Classical Heisenberg spins on the Cairo pentagonal lattice, with J₁, J₂, J₃, J₅ and J₆

The infinite Cairo pentagonal lattice has sites (0,0), (4,4) of type A and (1,−3), (−3,−1), (3,1), (−1,3) of type B, repeated with periods (8,0) and (0,8), with metric R² = x² + y². Each site has a classical unit vector S in three dimensions, and H = Σ J Sᵢ·Sⱼ, counting each pair once, with couplings labelled by symmetry class.

class | R² | example | pairs per site
1 | 8 | (5,−1) to (3,1), B–B | 1/3
2 | 10 | (0,0) to (3,1), A–B | 4/3
3 | 20 | (3,1) to (−1,3), B–B | 4/3
5 | 32 | (0,0) to (4,4), A–A | 2/3
6 | 40 | (−3,−1) to (3,1), B–B | 2/3

Bound the ground-state energy per site, E₀, for (J₁, J₂, J₃, J₅, J₆) = (−12, 11, 4, 2, 2), (5, 3, −3, 1, 3), (3, 2, −1, −1, 1) and (−10, 10, 7, −3, 10).

Decimal bounds are rounded outwards (lower ones down, upper ones up). Gaps come from the printed bounds.

The Luttinger–Tisza method relaxes |S| = 1 on every site to ⟨|S|²⟩ = 1 on average. The energy is then a quadratic form in Fourier modes, so E₀ ≥ min λ(k), where λ is the lowest eigenvalue of Λ = ½ Σ J e^(ik·r), summed over the separations r from one sublattice to another. Here k·r = ux + vy, and the sublattices are those of (0,0), (4,4), (3,1), (1,−3), (−1,3) and (−3,−1). The nonzero upper entries are
Λ₁₂ = 2J₅ cos 4u cos 4v
Λ₁₃ = (1/2)J₂ e^(i(3u+v))
Λ₁₄ = (1/2)J₂ e^(i(u−3v))
Λ₁₅ = (1/2)J₂ e^(i(−u+3v))
Λ₁₆ = (1/2)J₂ e^(i(−3u−v))
Λ₂₃ = (1/2)J₂ e^(i(−u−3v))
Λ₂₄ = (1/2)J₂ e^(i(−3u+v))
Λ₂₅ = (1/2)J₂ e^(i(3u−v))
Λ₂₆ = (1/2)J₂ e^(i(u+3v))
Λ₃₄ = Λ₅₆ = (1/2)J₃(e^(i(−2u+4v)) + e^(i(−2u−4v)))
Λ₃₅ = Λ₄₆ = (1/2)J₃(e^(i(4u+2v)) + e^(i(−4u+2v)))
Λ₃₆ = (1/2)J₁ e^(i(2u−2v)) + (1/2)J₆(e^(i(2u+6v)) + e^(i(−6u−2v)))
Λ₄₅ = (1/2)J₁ e^(i(−2u−2v)) + (1/2)J₆(e^(i(6u−2v)) + e^(i(−2u+6v)))

Symmetric points of the zone, with some exact eigenvalues, are:
k₁ = (0°, 0°): −2J₅, (−J₁ − 2J₆)/2 (×2), (J₁ − 4J₃ + 2J₆)/2, and two more
k₂ = (22.5°, 0°)
k₃ = (22.5°, 22.5°): (J₁ − 2J₆)/2 (×2), and four more

For (−12, 11, 4, 2, 2), in terms of each class's mean C = ⟨Sᵢ·Sⱼ⟩, the energy per site is E = −4C₁ + (44/3)C₂ + (16/3)C₃ + (4/3)C₅ + (4/3)C₆ ≥ −80/3. A squared sum of the spins a, b, c, … of a cluster is never negative, and averaging it over the cluster's symmetry images constrains these means. Brackets give the classes of its pairs. Elaborate squares can do better than simple ones, but are listed only where they match the best bound from λ.
On the right triangle a (0,0), b (3,1), c (−1,3) [ab, ac in class 2; bc in 3], ⟨|2a + b + c|²⟩ = 6 + 8C₂ + 2C₃, so L₁ = 3 + 4C₂ + C₃ ≥ 0.
On the triangle a (0,0), b (3,1), c (4,4) [ab, bc in 2; ac in 5], L₂ = ⟨|a + b + c|²⟩ = 3 + 4C₂ + 2C₅ ≥ 0.
On the centred square a (1,−3), b (−3,−1), c (0,0), d (3,1), e (−1,3) [ac, bc, cd, ce in 2; ab, ad, be, de in 3; ae, bd in 6], ⟨|a + b + 2c + d + e|²⟩ = 8 + 16C₂ + 8C₃ + 4C₆, so L₃ = 2 + 4C₂ + 2C₃ + C₆ ≥ 0. So E + 41/3 = (2/3)L₁ + (2/3)L₂ + (7/3)L₃ + 4(1 − C₁) + (1 − C₆) ≥ 0.
In floating point, λ = −12, −11.4305, −8 at the symmetric points. The least found is −12, at k₁. A grid of N steps along each reciprocal period misses at most B(2π/N)²/8, where B sums bounds on Λ's second derivatives in those phases. With B = 199/32, the grids N = 8, 64, 8192 (refined only where needed, in interval arithmetic) each have the least λ = −12, and so prove E₀ ≥ −12.48, −12.0075, −12.0001, in 0.5 s. The eigenvector at (0°, 0°) would need |S|² = (0, 0, 3/2, 3/2, 3/2, 3/2) on the sublattices.
Lyons and Kaplan fix ⟨|S|²⟩ on each type of site, so a shift of Λ’s diagonal that sums to zero costs unit spins nothing. Adding −1/2 on A and 1/4 on B lifts the least λ to −47/4, at k₁. With B = 199/32, the grid N = 8192 has the least λ = −47/4, and so proves E₀ ≥ −11.7501, in 0.2 s.
Coplanar spins at azimuth k·r + φ on the site at r (one φ for each sublattice), with k = (0°, 0°), φ = (0°, 0°, −133.4°, 133.4°, 133.4°, −133.4°), all at polar angle 90° (as whenever none is given), have C = (1, −0.68709, −0.05582, 1, 1) and E ≤ −11.7083. Noncoplanar spins with k = (−11.8°, 0°), φ = (0°, 0°, 173.6°, −173.6°, 173.6°, −173.6°) and polar angles (90°, 90°, 133.2°, 46.8°, 46.8°, 133.2°) have C = (0.99059, −0.63458, −0.07422, 0.67944, 0.75921) and E ≤ −11.7471. So −11.7501 ≤ E₀ ≤ −11.7471. Relative to the size of the upper bound, the gaps were 127% (bonds), 16% (squares), 2.2% (Luttinger–Tisza) and 0.026% (Lyons–Kaplan).

For (5, 3, −3, 1, 3), E = (5/3)C₁ + 4C₂ − 4C₃ + (2/3)C₅ + 2C₆ ≥ −37/3.
On (−3,−1), (0,0), (3,1) [ab, bc in 2; ac in 6], L₄ = ⟨|a + b + c|²⟩ = 3 + 4C₂ + 2C₆ ≥ 0.
On (3,1), (−1,3), (1,5) [bc in 1; ab, ac in 3], L₅ = ⟨|b + c − a|²⟩ = 3 + 2C₁ − 4C₃ ≥ 0.
On the square a (1,−3), b (−3,−1), c (3,1), d (−1,3) [ab, ac, bd, cd in 3; ad, bc in 6], ⟨|a − b − c + d|²⟩ = 4 − 8C₃ + 4C₆, so L₆ = 1 − 2C₃ + C₆ ≥ 0. So E + 6 = (1/3)L₂ + (2/3)L₄ + (2/3)L₅ + (2/3)L₆ + (1/3)(1 + C₁) ≥ 0.
Here λ = −11/2, −5.4077, −2.7604 at the symmetric points. The least found is −5.6112, at k = (12.1°, 0°). With B = 145/32, the grids N = 8, 64, 8192 have the least λ = −5.6098, −5.6111, −5.61115, and so prove E₀ ≥ −5.96, −5.6166, −5.6112, in 0.2 s. The eigenvector there would need |S|² = (0.42, 0.42, 1.29, 1.29, 1.29, 1.29) on the sublattices.
Adding −18/13 on A and 9/13 on B lifts the least λ to −5.4053, at k = (16.2°, 0°). With B = 145/32, the grid N = 8192 has the least λ = −5.40527, and so proves E₀ ≥ −5.4053, in 0.2 s.
Coplanar spins with k = (16.2°, 0°), φ = (0°, 180°, 83.9°, 96.1°, −96.1°, −83.9°) have C = (−0.71203, −0.52752, 0.25636, −0.42578, −0.39959) and E ≤ −5.4052. So −5.4053 ≤ E₀ ≤ −5.4052. The gaps were 128% (bonds), 11% (squares), 3.8% (Luttinger–Tisza) and 0.0019% (Lyons–Kaplan, all from the grid and rounding).

For (3, 2, −1, −1, 1), E = C₁ + (8/3)C₂ − (4/3)C₃ − (2/3)C₅ + (2/3)C₆ ≥ −19/3.
On a (1,−3), b (0,0), c (3,1), d (−1,3) [ab, bc, bd in 2; ac, cd in 3; ad in 6], L₇ = ⟨|a + 2b + c + d|²⟩ = 7 + 12C₂ + 4C₃ + 2C₆ ≥ 0. So E + 23/6 = (1/6)L₄ + (1/2)L₅ + (1/6)L₇ + (2/3)(1 − C₅) ≥ 0.
Here λ = −3.8423, −2.9348, −2.2656 at the symmetric points. The least found is −3.8423, at k₁. That is weaker than the bound so far. The eigenvector at (0°, 0°) would need |S|² = (2.106, 2.106, 0.447, 0.447, 0.447, 0.447) on the sublattices.
Adding 51/50 on A and −51/100 on B lifts the least λ to −3.5217, at k = (6°, 6°). With B = 7/4, the grid N = 8192 has the least λ = −3.52167, and so proves E₀ ≥ −3.5217, in 0.1 s. The eigenvector there would need |S|² = (1.00, 1.00, 0.42, 1.58, 1.58, 0.42) on the sublattices.
Coplanar spins with k = (0°, 8°), φ = (0°, 0°, −131.9°, −131.9°, 131.9°, 131.9°) have C = (−0.3778, −0.7353, 0.5091, 0.8480, 0.1443) and E ≤ −3.4865. So −3.5217 ≤ E₀ ≤ −3.4865. The gaps were 82% (bonds), 9.9% (squares) and 1.0% (Lyons–Kaplan).

For (−10, 10, 7, −3, 10), E = −(10/3)C₁ + (40/3)C₂ + (28/3)C₃ − 2C₅ + (20/3)C₆ ≥ −104/3.
On the sites of L₃, L₈ = ⟨|a + b + c + d + e|²⟩ = 5 + 8C₂ + 8C₃ + 4C₆ ≥ 0. So E + 85/6 = L₄ + (7/6)L₈ + (10/3)(1 − C₁) + 2(1 − C₅) ≥ 0.
Here λ = −12.3746, −10.2963, −15 at the symmetric points. The least found is −15, at k₃. That is weaker than the bound so far.
Adding −52/25 on A and 26/25 on B lifts the least λ to −13.9620, at k₁. With B = 205/16, the grid N = 8192 has the least λ = −13.9620, and so proves E₀ ≥ −13.9621, in 0.1 s.
Coplanar spins with k = (−17.2°, −17.2°), φ = (0°, 0°, 180°, −141°, 141°, 180°) have C = (0.993568, −0.323656, 0.103312, 0.130772, −0.787610) and E ≤ −12.1753. Noncoplanar spins with k = (22.5°, 22.5°), φ = (0°, 0°, 180°, 0°, 90°, 180°) and polar angles (0°, 0°, 107.1°, 107.1°, 107.1°, 107.1°) have C = (1, −0.29404, 0.08646, 1, −0.82708) and E ≤ −13.9607. So −13.9621 ≤ E₀ ≤ −13.9607. The gaps were 148% (bonds), 1.5% (squares) and 0.010% (Lyons–Kaplan).